Bounds on the charge dispersion of a superconducting island with Josephson energy −30 cos φ + 0.4 cos 3φ

A superconducting island has H = 4(n − g)² + V in units of its charging energy e²/2C, with V = −30 cos φ + 0.4 cos 3φ. The phase φ has period 2π, and n = −i d/dφ counts Cooper pairs, with no cut-off. The offset charge is g. V has a local minimum of −29.6 at φ = 0; a local maximum of 29.6 at φ = π. Bound the charge dispersion, Δ, which is the ground energy at g = ½ minus that at g = 0.

Bounds, including derived ones, are rounded outwards (lower ones down, upper ones up). Percentages and the relative width of Δ's interval come from the printed numbers.

Gauging g away makes ψ periodic at g = 0 and antiperiodic at g = ½. Let E₀ be the lowest periodic level, and E₊ and E₋ the lowest even and odd antiperiodic ones, so that Δ = min(E₊, E₋) − E₀. In z = cos φ, V = 1.6z³ − 31.2z. Each of these states has the sign of a known function G, so μₜ = ∫zᵗ Gψ dφ are moments of a positive measure (Handy and Bessis). Write (H − E)Gh = GR, with primes for d/dz. Then ∫GRψ = 0 for h = zᵗ is their recursion, and their Hankel minors are nonnegative.
For E₀, with G = 1 and μ₀ = 1:
  R = (4z² − 4)h″ + 4zh′ + (1.6z³ − 31.2z − E)h
  1.6μₜ₊₃ − 31.2μₜ₊₁ + [4t² − E]μₜ − 4t(t − 1)μₜ₋₂ = 0
  μ₃ = 0.625E + 19.5μ₁
  μ₄ = −2.5μ₁ + 0.625Eμ₁ + 19.5μ₂
  μ₅ = (80 + 195E + 6084μ₁ − 160μ₂ + 10Eμ₂)/16
  μ₂μ₄ − μ₃² = (−25E² − 1560Eμ₁ − 24336μ₁² − 160μ₁μ₂ + 40Eμ₁μ₂ + 1248μ₂²)/64 ≥ 0
For E₊, with G = cos(φ/2) and μ₀ = 1:
  R = (4z² − 4)h″ + (8z − 4)h′ + (1.6z³ − 31.2z + 1 − E)h
  1.6μₜ₊₃ − 31.2μₜ₊₁ + [(2t + 1)² − E]μₜ − 4tμₜ₋₁ − 4t(t − 1)μₜ₋₂ = 0
  μ₃ = −0.625 + 0.625E + 19.5μ₁
  μ₄ = 2.5 − 5.625μ₁ + 0.625Eμ₁ + 19.5μ₂
  μ₅ = (−115 + 195E + 6164μ₁ − 250μ₂ + 10Eμ₂)/16
  μ₂μ₄ − μ₃² = (−25 + 50E − 25E² + 1560μ₁ − 1560Eμ₁ + 160μ₂ − 24336μ₁² − 360μ₁μ₂ + 40Eμ₁μ₂ + 1248μ₂²)/64 ≥ 0
For E₋, with G = sin(φ/2) and μ₀ = 1:
  R = (4z² − 4)h″ + (8z + 4)h′ + (1.6z³ − 31.2z + 1 − E)h
  1.6μₜ₊₃ − 31.2μₜ₊₁ + [(2t + 1)² − E]μₜ + 4tμₜ₋₁ − 4t(t − 1)μₜ₋₂ = 0
  μ₃ = −0.625 + 0.625E + 19.5μ₁
  μ₄ = −2.5 − 5.625μ₁ + 0.625Eμ₁ + 19.5μ₂
  μ₅ = (−115 + 195E + 6004μ₁ − 250μ₂ + 10Eμ₂)/16
  μ₂μ₄ − μ₃² = (−25 + 50E − 25E² + 1560μ₁ − 1560Eμ₁ − 160μ₂ − 24336μ₁² − 360μ₁μ₂ + 40Eμ₁μ₂ + 1248μ₂²)/64 ≥ 0

An h with R > 0 contradicts this, and so excludes E. For G = 1 and E = −22,
  h = −z³ − 0.7z² − z − 0.2
  h′ = −3z² − 1.4z − 1
  h″ = −6z − 1.4
  R = −1.6z⁶ − 1.12z⁵ + 29.6z⁴ − 36.48z³ + 4.6z² + 4.24z + 1.2
R is positive for −1 < z < 1, with minimum 0.050 at z ≈ 0.883. Here h changes sign at z ≈ −0.224. Kept only where h < 0, so that hR < 0, the test function is a trial state of energy below E, so E₀ < −22.
For G = cos(φ/2) and E = −22.7,
  h = z³ + 2z² + 1.5z + 1.2
  h′ = 3z² + 4z + 1.5
  h″ = 6z + 4
  R = 1.6z⁶ + 3.2z⁵ − 28.8z⁴ + 11.22z³ + 36.6z² − 29.89z + 6.44
R is positive for −1 < z < 1, with minimum 0.31 at z ≈ 0.445. As h > 0 too, the local energy E + R/h exceeds E, and E₊ > −22.7 (Barta).
The table has the best bounds found as more moments are used, each with an exactly checked h. Diagonalization guides the search for E.

moments up to | E₀ | E₊ | E₋ | Δ | seconds
z⁴ | [−27.7, 0.2] | [−26.9, −14.3] | [−22.9, 16.6] | ≤ 13.4 | 0.1
z⁶ | [−22.79, −22.08] | [−22.59, −22.29] | [−9.7, −7.3] | ≤ 0.5 | 0.1
z⁸ | [−22.3999, −22.3954] | [−22.3994, −22.3955] | [−8.2749, −8.263] | ≤ 0.0044 | 0.1
z¹⁰ | [−22.39783, −22.39763] | [−22.397720, −22.397672] | [−8.27100, −8.27039] | ≤ 0.000158 | 0.1
z¹² | [−22.3977363, −22.3977351] | [−22.39770009, −22.39769956] | [−8.2707340, −8.2707307] | [0.00003501, 0.00003674] | 0.2
z¹⁶ | [−22.3977357115, −22.3977357112] | [−22.3976997988, −22.3976997981] | [−8.2707321805, −8.2707321801] | [0.0000359124, 0.0000359134] | 0.2

The last interval for Δ has a width of 2.8×10⁻⁵ times its midpoint. At g = ½ the ground state is even about φ = 0 in this gauge, and the first excitation energy lies in [14.1269676176, 14.1269676187].

The same method gives Δ as the capacitance is scaled, with V and the unit of energy kept. The factors 2 and 3 were not tried, as diagonalization gives too small a Δ there. The semiclassical estimate is 2ω exp(−S)/√(eπ), where ω is a well's harmonic quantum and S the action under the barrier at ω/2 above the minimum.

factor | Δ | ω | S | estimate | against the nearer bound
0.5 | [0.00377539, 0.00377595] | 20.55 | 8.211 | 0.00382 | 1.2% above
1 | [0.0000359124, 0.0000359134] | 14.53 | 12.535 | 3.58×10⁻⁵ | within 1%